Closed walks for free fermions on an infinite decorated chain of five sites per cell

Each site has one fermion mode, and the number of particles is free. H is the sum of h over all shifts of the site numbers by multiples of 5. Enclose the ground-state energy per cell, e₀, for
  h = (−c₁†c₂ − c₁†c₄ − c₁†c₇ − c₃†c₄ − c₄†c₅ − c₄†c₆ − c₄†c₉ − c₅†c₆ − c₅†c₉ + h.c.) + c₁†c₁ + 2c₃†c₃ + c₄†c₄

Bounds, including intermediate ones, are rounded outwards (lower ones down, upper ones up). Percentages come from the rounded numbers as printed.

Let T be the one-particle matrix, with traces per cell. Filling its negative levels gives e₀ = (tr T − S)/2, with S = tr |T|. S is bounded through the traces of powers of T, which are sums over closed walks. Here tr T = 4. Applied to each site's unit vector, T, T² and T³ give the nonzero amplitudes (with × marking repeats)
  site 1: {−1 ×5, 1}, {−1 ×2, 1 ×7, 2 ×2, 6}, {−12 ×2, −8 ×2, −6, −3 ×2, −2 ×4, −1 ×8, 1 ×2, 2 ×2, 7}
  site 2: {−1 ×2}, {−1 ×2, 1 ×6, 2 ×2}, {−8 ×2, −2 ×5, −1 ×8, 1 ×2, 2}
  site 3: {−1, 2}, {−3, 1 ×6, 5}, {−14, −2, −1 ×10, 1 ×2, 2 ×4, 13}
  site 4: {−1 ×7, 1}, {−3, 1 ×12, 2, 8}, {−14, −13 ×2, −12 ×2, −8 ×2, −2 ×4, −1 ×14, 2 ×2, 9}
  site 5: {−1 ×3}, {1 ×13, 3}, {−8 ×2, −6, −3 ×5, −2 ×4, −1 ×10, 1 ×2}
Their squared norms add up to tr T² = 6 + 2 + 5 + 8 + 3 = 24, tr T⁴ = 53 + 16 + 40 + 89 + 22 = 220 and tr T⁶ = 553 + 162 + 397 + 1069 + 237 = 2418. By Hölder's inequality, √((tr T²)³/tr T⁴) ≤ S ≤ √(n tr T²) for n sites. That is √(24³/220) ≤ S ≤ √(5·24), or 7.9269 ≤ S ≤ 10.9545.

By the rows' sums of absolute values, every level has a size x between 0 and 8. Sum over the levels a polynomial that is nonnegative there, and whose only odd power is x:
  (x − 2)²(8 − x)(x + 12) = −x⁴ + 108x² − 400x + 384, so S ≤ (−220 + 108·24 + 384·5)/400 = 10.73
  (x² − 5x + 5)²(x² + 10x + 30) = x⁶ − 35x⁴ + 575x² − 1250x + 750, so S ≤ (2418 − 35·220 + 575·24 + 750·5)/1250 = 9.8144
  x(x − 3)²(8 − x)(7x² + 98x + 363) = −7x⁶ + 610x⁴ − 13635x² + 26136x, so S ≥ (7·2418 − 610·220 + 13635·24)/26136 ≥ 8.0335
Finally, e₀ = (4 − S)/2.

Hence −2.9072 ≤ e₀ ≤ −2.0167, a gap of 22% of the upper bound's depth below the spectrum's mean (at 2). A grid of wavevectors gives −2.694 (uncertified).